Extended Bose–Hubbard model on the simple cubic lattice at fixed chemical potential: moment bootstrap

Each site of the infinite simple cubic lattice holds any number of bosons, n = b†b. A site has 6 neighbours.
H = −Σ_⟨ij⟩ (b_i†b_j + h.c.) + (3/2) Σ_⟨ij⟩ n_i n_j + 15 Σ n_i(n_i − 1) − 23 Σ n_i.
Bound e, the lowest energy per site over all particle numbers.

Bounds and proved ranges are rounded outwards (lower ends down, upper ends up). Gaps come from the rounded bounds.

For a first lower bound, dropping (b_i − b_j)†(b_i − b_j) ≥ 0 and n_i n_j ≥ 0 from every bond leaves 15n(n − 1) − 29n on each site. For n = 0, 1, 2, … this convex function starts 0, −29, −28, 3, so e ≥ −29.

Trial states give the upper bounds −18.620 from a mean-field product with ⟨n⟩ = 1.02 and |⟨b⟩| = 0.50; −18.720 from a product of clusters of 4 sites. A pair gas starts from n = 1 everywhere, with energy −18.5. Exciting a bond to the normalized first-order correction to its two sites costs Δ = 57/2, with matrix element τ = 2. Let ψ be the square root of a distribution that excites disjoint bonds with weight y² each, y = 0.067. As ψ ≥ 0 and no off-diagonal element of H is positive, other hops can be dropped, and a bond that is excited with probability w adds at most w(Δ − 2τ/y). The monomer–dimer recursion gives w ≥ 0.004279. With 3 bonds per site that adds at most −0.400, so e ≤ −18.900.

The bootstrap works with the moments of a large periodic lattice's ground state, which stays a ground state when averaged over the space group, complex conjugation and the global phase. Let 1 be a neighbour of site 0, and average over the choices. Then
e = −23⟨n⟩ + 15⟨b†²b²⟩ − 6⟨b₀†b₁⟩ + (9/2)⟨n₀n₁⟩.
Minimizing this under constraints that the ground state obeys gives a lower bound. For any operators O, the matrix ⟨O†O′⟩ is positive (positivity), and ⟨[H, O]⟩ = 0 (stationarity). As no O can lower the energy, the matrix G(O, O′) = ½⟨O†[H, O′] + O′†[H, O]⟩ is positive too (stability). For example,
G(b, b) = 23⟨n⟩ − 30⟨b†²b²⟩ + 6⟨b₀†b₁⟩ − 9⟨n₀n₁⟩
G(b†, b†) = −23 + 46⟨n⟩ + 30⟨b†²b²⟩ − 6⟨b₀†b₁⟩ + 9⟨n₀n₁⟩
G(n, n) = 6⟨b₀†b₁⟩
G(b², b²) = 16⟨b†²b²⟩ − 60⟨b†³b³⟩ + 12⟨b₀†²b₀b₁⟩ − 18⟨b₀†²b₁†b₀²b₁⟩
G(b†b², b†b²) = −7⟨b†²b²⟩ − 67⟨b†³b³⟩ − 30⟨b†⁴b⁴⟩ + 12⟨b₀†²b₀b₁⟩ − 9⟨b₀†²b₁†b₀²b₁⟩ + 6⟨b₀†³b₀²b₁⟩ − 9⟨b₀†³b₁†b₀³b₁⟩
G(b†², b†²) = −32 + 332⟨n⟩ + 344⟨b†²b²⟩ + 60⟨b†³b³⟩ − 24⟨b₀†b₁⟩ + 72⟨n₀n₁⟩ − 12⟨b₀†²b₀b₁⟩ + 18⟨b₀†²b₁†b₀²b₁⟩
G(b, b†b²) = −7⟨b†²b²⟩ − 30⟨b†³b³⟩ + 6⟨b₀†²b₀b₁⟩ − 9⟨b₀†²b₁†b₀²b₁⟩

The first rung is positivity for the operators 1, b₀², b₀³, and b, b† and n on site 0 and its 6 neighbours. Later rungs add stationarity and stability, which grow with the moments in use, and these groups of operators with their adjoints (not counting any that the first rung has):
hops (12 operators): b_i†b_j, n_j on bonds at site 0
far (36 operators): b within two steps
cubics (62 operators): b_i, n_i b_i, n_i b_j, b_i†b_j² on the hops' bonds
pairs (25 operators): b_i², b_i b_j there
quartics (37 operators): b_i†²b_i², b_i†²b_i b_j, n_i n_j there
integers: ⟨O†(n₀ − m)(n₀ − m − 1)O′⟩ is positive, for m = 0…3 and O of degree 2 or less
Each dual certificate is checked in interval arithmetic. Its residual is controlled by a priori bounds ⟨b†ᵏbᵏ⟩ ≤ 2.0, 2.0, 1.1, 0.46, … for k = 1, 2, …, which follow from G(bᵏ, bᵏ) ≥ 0.

Each row keeps the earlier constraints. Where there was a choice, the first column shows the gap that each candidate would leave, and the best was taken. Gaps to −18.900 are relative to the size of the best trial state's retained hopping energy, which is 0.766.
gap if added | added | moments | largest matrix | e ≥ | gap | seconds (other candidates excluded)
– | first rung | 9 | 8 | −24.821 | 773% | 0.04
– | stationarity and stability | 23 | 8 | −24.821 | 773% | 0.03
hops 148%, far 773%, cubics 221%, pairs 773%, quartics 731%, integers 707% | hops | 77 | 20 | −20.036 | 148% | 0.08
far 148%, cubics 110%, pairs 141%, quartics 78%, integers 148% | quartics | 175 | 57 | −19.496 | 78% | 0.3
far 78%, cubics 68%, pairs 78%, integers 75% | cubics | 511 | 57 | −19.421 | 68% | 2
far 50%, pairs 68%, integers 66% | far | 774 | 57 | −19.282 | 50% | 6
pairs 49%, integers 48% | integers | 774 | 57 | −19.264 | 48% | 5
– | pairs | 774 | 57 | −19.259 | 47% | 7
The last rung has 43 stationarity equations. Its gap is 141% without stability, 74% without cubics, 67% without hops, 66% without far, 62% without quartics, 49% without integers, 48% without pairs and still 47% without stationarity.

Some optimal moments of the first and last rungs follow. They are uncertified, and quantities at an optimum use their unrounded values. Extremizing a moment on the last rung, with the energy held below the best trial state's, proves a range for it. A dash marks a first-rung moment that isn't in e, or a range that wasn't calculated.
moment | first rung | last rung | proved range
⟨n⟩ | 1.13 | 1.03 | 0.96 to 1.10
⟨b†²b²⟩ | 0.14 | 0.15 | 0.02 to 0.29
⟨b₀†b₁⟩ | 1.13 | 0.41 | 0.11 to 0.59
⟨n₀n₁⟩ | 1.273 | 1.035 | –
⟨b†³b³⟩ | – | 0.002 | –
At the last optimum, G(b, b†b²)² ≤ G(b, b) G(b†b², b†b²) reads 0.693² ≤ 12.4 × 0.783. The bounds leave open whether the density is exactly 1. In all, −19.259 ≤ e ≤ −18.900. Fitted to the last rung's moments, the operator A ≈ b₀ + 4.81n₀b₀ − 0.57 Σ_j b_j + 0.18n₀ Σ_j b_j − 0.39 Σ_j n_j b_j has ⟨A†A⟩ = 0.016 before rounding, against 1.0 for its first term alone, so its square is a nearly tight constraint.

With stationarity, stability, hops, quartics and cubics added, at other chemical potentials:
coefficient of Σ n | e ≥ | trial state's e | ⟨n⟩
−8 | −5.85 | −5.20 | 0.53 to 0.88
−31/2 | −12.17 | −11.40 | 0.76 to 1.03
−61/2 | −27.60 | −26.83 | 1.01 to 1.37
−38 | −37.45 | −36.42 | 1.21 to 1.61